The spin of six strongly repelling electrons on a seven-site cluster with 10 bonds

The seven sites have one orbital each, and the 10 bonds are 1–2–…–7, 1–6, 2–5, 2–7 and 3–6. The Hamiltonian is H = −t Σ hᵢⱼ + U Σ nᵢ↑nᵢ↓, where hᵢⱼ = Σσ (c†ᵢσ cⱼσ + h.c.) hops along a bond. Here t = 1, so energies are in units of t.

This finite Hubbard model holds six electrons, and E(S) is its lowest energy with total spin S. Which spin does the ground state have at large U, and from which U on can that be proved?

Each U that suffices for the proof is rounded up, as are bounds marked ≤, and any U up to which a trial state wins is rounded down. Ratios and percentages come from the printed numbers.

The one-electron levels are ±3.020448, ±0.936426 and 0 (three times). The fully polarized state fills the lowest six, for an energy of −3.0204 at any U. There is one hole, and the product of the matrix elements −t is positive around every loop, so Nagaoka's theorem puts that state among the lowest at U = ∞. Let T be the hopping, P project on states with no doubly occupied site, and Q = 1 − P. At U = ∞ only PTP is left.

S | multiplets in P | in Q | lowest of T | lowest of PTP
0 | 35 | 455 | −7.9137 | −2.6131
1 | 63 | 525 | −7.9137 | −2.7957
2 | 35 | 105 | −6.9773 | −2.9381
3 | 7 | 0 | −3.0204 | −3.0204

The septet wins at U = ∞, and since that state feels no repulsion, its energy E* ≈ −3.0204 is an upper bound at every U. For another spin, let γ be the height of PTP above E*, and κ the depth of T below E*, so that Q(H − E*)Q ≥ U − κ. With B = QTP, the Schur complement shows that this spin lies above E* once U > κ + ‖B(PTP − E*)⁻¹B†‖, and more crudely once U > κ + ‖B‖²/γ. For S = 2 the crude value is about 3.9569 + 15.41/0.0823. Keeping all of QHQ gives the exact U at which the spin passes E*. Each value is rounded up and verified (0.2 s in all), and covers every larger U.

S | κ | γ | ‖B‖² | U that suffices: crude | with the resolvent | with all of QHQ
0 | 4.8933 | 0.4073 | 24.65 | 65.5 | 32.7 | 26.6
1 | 4.8933 | 0.2247 | 21.43 | 101 | 38.9 | 33.2
2 | 3.9569 | 0.0823 | 15.41 | 192 | 47 | 42.4

So the ground state is a septet for every U ≥ 42.4. The crude test asks for 4.5 times that, and the resolvent for 1.11 times. Trial states show where full polarization fails. Moving the top electron to the lowest orbital with its spin reversed gains 3.9569, and costs U times the double occupancy Σ⟨nᵢ↑⟩⟨nᵢ↓⟩ = 2×0.750×0.095 + 2×0.750×0.216 + 2×0.750×0.155 + 0.500×0.068 ≈ 0.733. A Gutzwiller factor g on the doubly occupied amplitudes trades one for the other.

g | ⟨T⟩ − E* ≤ | double occupancy ≤ | beats E* for U <
1 | −3.9568 | 0.73298 | 5.39
0.7 | −3.7701 | 0.57357 | 6.57
0.5 | −3.2356 | 0.40697 | 7.95
0.3 | −2.0454 | 0.19811 | 10.32
0.2 | −1.1515 | 0.09894 | 11.63
0.1 | −0.1218 | 0.02672 | 4.55
0.05 | 0.4035 | 0.00682 | never

The best state with one reversed spin beats E* up to U = 42.3. The threshold for full polarization therefore lies between 42.3 and 42.4. The table's best Gutzwiller state gets to 27% of the latter. Uncertified values of E(S) − E*, for the spins that depend on U, are:

U | S = 0 | S = 1 | S = 2
1 | −3.897 | −3.877 | −3.260
2 | −3.118 | −3.072 | −2.648
5 | −1.644 | −1.599 | −1.389
10 | −0.639 | −0.677 | −0.585
20 | −0.133 | −0.187 | −0.175
50 | 0.191 | 0.085 | 0.015
100 | 0.299 | 0.156 | 0.050

Other electron numbers N < 7 go the same way.

N | E* | other S | κ | γ | ‖B‖² | U with the resolvent | with all of QHQ
2 | −4.9902 (S = 0) | 1 | −1.0333 | 1.0333 | 0.00 | 0 | 0
3 | −5.3875 (S = 1/2) | 3/2 | −1.4306 | 1.4306 | 0.00 | 0 | 0
4 | −5.1493 (S = 0) | 1 | 1.8280 | 0.1972 | 16.46 | 41.9 | 37
4 | the same | 2 | −1.1924 | 1.1924 | 0.00 | 0 | 0
5 | −4.1444 (S = 1/2) | 3/2 | 2.8329 | 0.0213 | 16.46 | 299 | 295
5 | the same | 5/2 | −0.1875 | 0.1875 | 0.00 | 0 | 0